Slowest relaxation of a stirred mixture of 3 species

N particles react by
2A ⇌ A + C, k = 3 forward, 2 back
2A ⇌ 2B, k = 9 forward, 4 back
A + C ⇌ 2B, k = 3 forward, 2 back
A + C ⇌ B + C, k = 3 forward, 2 back
B + C ⇌ 2C, k = 1 forward, 1 back
at rates k·nn′/N, or k·n(n − 1)/N for like reactants. Bound the master equation's least nonzero decay rate Δ, over all compositions, as N → ∞.

All bounds are rounded outwards (lower ones down, upper ones up). The percentage width comes from the printed bounds.

Write dp/dt = −Hp/N. Detailed balance holds at A:B:C = 2:3:3, so H is similar to a sum of positive terms hᵢⱼ, one for each pair of particles. Two particles: H = [[24,−2,−8,0,0], [−6,8,−4,−2,0], [−18,−3,12,0,0], [0,−3,0,3,−2], [0,0,0,−1,2]] on AA,AC,BB,BC,CC; and H = 0 on any other pair. So a pair term has norm at most 31.473.

Upper bounds. The fractions obey a′ = −21a² − 4ac + 10b² + 2bc, b′ = 18a² + 9ac − 12b² − 3bc + c², c′ = 3a² − 5ac + 2b² + bc − c². Near an equilibrium, linear observables are eigenfunctions up to an error of order 1/√N, so each nonzero eigenvalue x of the linearized dynamics is at least Δ. Its matrix is minus the Jacobian. For example, by composition A:B:C,
2:3:3 has [[96,−66,2], [−99,81,−15], [3,−15,13]]/8, x(4x² − 95x + 207) = 0, so Δ ≤ (95 − √5713)/8 ≤ 2.427.

Lower bounds. H² sums products of pair terms that coincide (≥ 0), share one particle (T) or are disjoint (R ≥ 0). If T + tR ≥ κH for n particles and some fixed t, averaging over the n-subsets of N particles gives T + tR(n − 3)/(N − 3) ≥ κH(N − 2)/(n − 2). For large N the left side is at most H², so Δ ≥ κ/(n − 2). For n = 3, κ is the least generalized eigenvalue away from the zero mode. On the class of connected states on which H acts:
AAA,AAB,AAC,ABB,ABC,ACC,BBB,BBC,BCC,CCC: H = [[72,0,−4,−8,0,0,0,0,0,0], [0,24,0,0,−2,0,−24,0,0,0], [−18,0,40,−4,−2,−4,0,−8,0,0], [−54,0,−6,12,0,0,0,0,0,0], [0,−6,−6,0,11,−2,−12,−4,0,0], [0,0,−6,0,−1,18,0,−4,−4,0], [0,−18,0,0,−3,0,36,0,0,0], [0,0,−18,0,−3,−6,0,18,−2,0], [0,0,0,0,0,−6,0,−2,8,−6], [0,0,0,0,0,0,0,0,−2,6]], T = [[3492,0,−320,−376,4,16,0,32,0,0], [0,288,12,0,42,4,−576,0,0,0], [−1440,12,956,−32,−52,−104,24,−160,24,0], [−2538,0,−48,300,6,24,0,48,0,0], [54,126,−156,12,84,0,−324,−16,12,0], [108,6,−156,24,0,204,12,−52,−52,12], [0,−432,18,0,−81,6,864,0,0,0], [324,0,−360,72,−12,−78,0,174,−30,12], [0,0,54,0,9,−78,0,−30,64,−54], [0,0,0,0,0,6,0,4,−18,30]], κ = −8.423
That proves nothing.

Lower bounds on Δ as n grows. Knabe's version uses only the n-particle gap ε and the pair term's norm, and the other columns are κ/(n − 2):
n | largest matrix | gap ε of H ≥ | Knabe (ε − 31.473)/(n − 2) | t = 0 | t = 1 | t = 100 | seconds
3 | 10 | 3.001 | none | fails (≈ −8.4) | fails (≈ −8.4) | fails (≈ −8.4) | 0.01
4 | 15 | 5.292 | none | fails (≈ −2.2) | fails (≈ −1.8) | 1.20 | 0.02
5 | 21 | 7.683 | none | fails (≈ −0.95) | fails (≈ −0.45) | 2.19 | 0.02
7 | 36 | 12.62 | none | 0.0799 | 0.614 | 2.332 | 0.03
10 | 66 | 20.03 | none | 0.691 | 1.26 | 2.377 | 0.04
15 | 136 | 32.28 | 0.0620 | 1.10 | 1.70 | 2.399 | 0.1
25 | 351 | 56.62 | 1.09 | 1.39 | 2.02 | 2.412 | 0.7

So 2.412 ≤ Δ ≤ 2.427, a width of 0.62% of the upper bound. A worst state (uncertified) at n = 25, t = 100 has mean composition 25:37:38%, against 25.0:37.5:37.5% for the best equilibrium above.